Handy–Bessis bounds for the potential 2x⁶ + 2x⁴ on x > 0

A particle is held in x > 0 by a hard wall, where ψ = 0. It has H = p² + V, with V = 2x⁶ + 2x⁴ and ħ = 2m = 1. Bound the lowest level, E₀.

Bounds, including derived ones, are rounded outwards (lower ones down, upper ones up). Widths come from the printed numbers.

The lowest state has no node, so μₜ = ∫xᵗψ dx are the moments of a positive measure. For a test function h, (H − E)h = R with
  R = −h″ + (2x⁶ + 2x⁴ − E)h.
At E = E₀, ∫Rψ dx = −σh(0), where σ = |ψ′| at x = 0. Taking h = xᵗ gives
  2μₜ₊₆ + 2μₜ₊₄ − Eμₜ − t(t − 1)μₜ₋₂ + σδₜ₀ = 0
With μ₀ = 1, in terms of E, μ₁, μ₂, μ₃, μ₄, μ₅ and μ₆,
  σ = E − 2μ₄ − 2μ₆
  μ₇ = 0.5Eμ₁ − μ₅
  μ₈ = 1 + 0.5Eμ₂ − μ₆
  μ₉ = 3μ₁ − 0.5Eμ₁ + 0.5Eμ₃ + μ₅

Their Hankel matrix must be positive, also when weighted by x. For instance,
  μ₅μ₇ − μ₆² = 0.5Eμ₁μ₅ − μ₅² − μ₆² ≥ 0
  μ₆μ₈ − μ₇² = μ₆ − 0.25E²μ₁² + Eμ₁μ₅ + 0.5Eμ₂μ₆ − μ₅² − μ₆² ≥ 0
Where that fails, some h has R > 0 and is not negative at a wall, which the integral above forbids at E₀. At E = 5,
  h = x⁴ − 2x³ − x² + 2.8x + 0.01
  h″ = 12x² − 12x − 2
  R = 2x¹⁰ − 4x⁹ + 1.6x⁷ − 1.98x⁶ + 5.6x⁵ − 4.98x⁴ + 10x³ − 7x² − 2x + 1.95
R is positive for x > 0, with minimum 0.072 at x ≈ 0.658. As h > 0 too, the local energy E + R/h exceeds E, and E₀ > 5 (Barta).
At E = 6.4,
  h = x⁶ − 3.3x⁵ + x⁴ + 4.6x³ − 0.55x² − 3.83x + 0.002
  h″ = 30x⁴ − 66x³ + 12x² + 27.6x − 1.1
  R = 2x¹² − 6.6x¹¹ + 4x¹⁰ + 2.6x⁹ + 0.9x⁸ + 1.54x⁷ − 7.496x⁶ + 13.46x⁵ − 36.396x⁴ + 36.56x³ − 8.48x² − 3.088x + 1.0872
R is positive for x > 0, with minimum 0.011 at x ≈ 0.423. Here h(0) = 0.002, and h changes sign at x ≈ 5.22×10⁻⁴ and 1.56. Kept only where h < 0, so that hR < 0, the test function is a trial state of energy below E, so E₀ < 6.4.
The table has the best bounds found as more moments are used, each with an exactly checked h. Diagonalization guides the search for E. The interval's width is relative to the first excitation energy, E₁ − E₀ ≈ 14.0.

moments up to | matrix size | E₀ | width | seconds
x⁶ | 4 | ≥ −0.1 | — | 0.02
x⁸ | 5 | ≥ −0.1 | — | 0.02
x¹⁰ | 6 | ≥ 5.3 | — | 0.03
x¹² | 7 | [5.3, 6.32] | 0.073 | 0.03
x¹⁴ | 8 | [6.085, 6.31] | 0.016 | 0.04
x¹⁶ | 9 | [6.089, 6.135] | 0.0033 | 0.05
x²⁰ | 11 | [6.1231, 6.1249] | 1.3×10⁻⁴ | 0.07
x²⁴ | 13 | [6.124150, 6.124225] | 5.4×10⁻⁶ | 0.1
x²⁸ | 15 | [6.1241787, 6.1241822] | 2.5×10⁻⁷ | 0.2

With moments up to x¹²: without the matrix weighted by x, only E₀ ≥ 1.4 is found. Any positive factor may multiply both the measure and the test function, which changes the recursion. With moments up to x¹², and factors scaled to the diagonalized state's size:

factor | E₀ | width
exp(−x) | [5.73, 6.7] | 0.069
exp(−2x) | [5.89, 7.5] | 0.12
exp(−6x) | [5.2, 7.8] | 0.19
exp(−0.6x²) | [5.97, 6.50] | 0.038
exp(−1.5x²) | [5.89, 6.23] | 0.024
exp(−4x²) | [−4.7, 8.5] | 0.94

With the factor exp(−1.5x²),
  R = −h″ + 6xh′ + (2x⁶ + 2x⁴ − 9x² + 3 − E)h
  2μₜ₊₆ + 2μₜ₊₄ − 9μₜ₊₂ + [3(2t + 1) − E]μₜ − t(t − 1)μₜ₋₂ + σδₜ₀ = 0
At E = 5.8,
  h = x⁶ − 4x⁵ + 3x⁴ + 1.7x³ − 0.4x² + 4.3x + 0.004
  h′ = 6x⁵ − 20x⁴ + 12x³ + 5.1x² − 0.8x + 4.3
  h″ = 30x⁴ − 80x³ + 36x² + 10.2x − 0.8
  R = 2x¹² − 8x¹¹ + 8x¹⁰ − 4.6x⁹ − 3.8x⁸ + 48x⁷ + 5.408x⁶ − 115.5x⁵ + 37.208x⁴ + 67.14x³ − 39.716x² + 3.56x + 0.7888
R is positive for x > 0, with minimum 0.020 at x ≈ 0.386. Also h > 0, so E₀ > 5.8.
At E = 6.3,
  h = x⁶ + 10x⁵ − 10x⁴ − 5x³ − 2x² − 22x + 0.04
  h′ = 6x⁵ + 50x⁴ − 40x³ − 15x² − 4x − 22
  h″ = 30x⁴ + 200x³ − 120x² − 30x − 4
  R = 2x¹² + 20x¹¹ − 18x¹⁰ + 10x⁹ − 33x⁸ − 144x⁷ + 118.78x⁶ + 268x⁵ − 218.92x⁴ − 75.5x³ + 102.24x² − 29.4x + 3.868
R is positive for x > 0, with minimum 0.20 at x ≈ 0.622. Here h(0) = 0.04, and h changes sign at x ≈ 0.00182 and 1.63, so E₀ < 6.3.

moments up to | E₀ with this factor | width | seconds
x⁶ | ≥ −2.1 | — | 0.02
x⁸ | ≥ 2.9 | — | 0.09
x¹⁰ | [5.2, 6.8] | 0.11 | 0.03
x¹² | [5.89, 6.23] | 0.024 | 0.03
x¹⁴ | [6.113, 6.19] | 0.0055 | 0.04
x¹⁶ | [6.113, 6.1268] | 9.9×10⁻⁴ | 0.04
x²⁰ | [6.12405, 6.12449] | 3.1×10⁻⁵ | 0.07
x²⁴ | [6.1241771, 6.124192] | 1.1×10⁻⁶ | 0.1
x²⁸ | [6.1241794, 6.1241799] | 3.6×10⁻⁸ | 0.2

E₀ is concave in the coefficient of x⁶ in V, with slope ⟨x⁶⟩. The same method gives E₀ ≥ 5.935832 at 1.6 and E₀ ≥ 6.294168 at 2.4. The chords to E₀ ≤ 6.1241799 at 2 put ⟨x⁶⟩ in [0.424, 0.471], and diagonalization gives 0.446.

Let E* be the lowest level for V = 2x⁶ + x⁴. With test functions exp(−1.5x²) h,
  R = −h″ + 6xh′ + (2x⁶ + x⁴ − 9x² + 3 − E)h
  2μₜ₊₆ + μₜ₊₄ − 9μₜ₊₂ + [3(2t + 1) − E]μₜ − t(t − 1)μₜ₋₂ + σδₜ₀ = 0
  σ = −3 + E + 9μ₂ − μ₄ − 2μ₆
  μ₇ = −4.5μ₁ + 0.5Eμ₁ + 4.5μ₃ − 0.5μ₅
  μ₈ = 1 − 7.5μ₂ + 0.5Eμ₂ + 4.5μ₄ − 0.5μ₆
At E = 4.7,
  h = x⁴ + 100x³ − 10x² + 160x + 2
  h′ = 4x³ + 300x² − 20x + 160
  h″ = 12x² + 600x − 20
  R = 2x¹⁰ + 200x⁹ − 19x⁸ + 420x⁷ − 15x⁶ − 740x⁵ + 114.3x⁴ + 190x³ − 133x² + 88x + 16.6
R is positive for x > 0, with minimum 11 at x ≈ 0.811. Also h > 0, so E* > 4.7.
At E = 5.8,
  h = x⁶ + 10x⁵ − 15x⁴ − 0.4x³ − 2.6x² − 17x + 0.01
  h′ = 6x⁵ + 50x⁴ − 60x³ − 1.2x² − 5.2x − 17
  h″ = 30x⁴ + 200x³ − 180x² − 2.4x − 5.2
  R = 2x¹² + 20x¹¹ − 29x¹⁰ + 9.2x⁹ − 29.2x⁸ − 124.4x⁷ + 165.62x⁶ + 258.6x⁵ − 324.59x⁴ − 53.08x³ + 155.99x² − 52x + 5.172
R is positive for x > 0, with minimum 0.049 at x ≈ 0.717. Here h(0) = 0.01, and h changes sign at x ≈ 5.88×10⁻⁴ and 1.69, so E* < 5.8.
Moments up to x²⁸ put E* in [5.6725768, 5.6725776], and E* − E₀ in [−0.4516031, −0.4516018].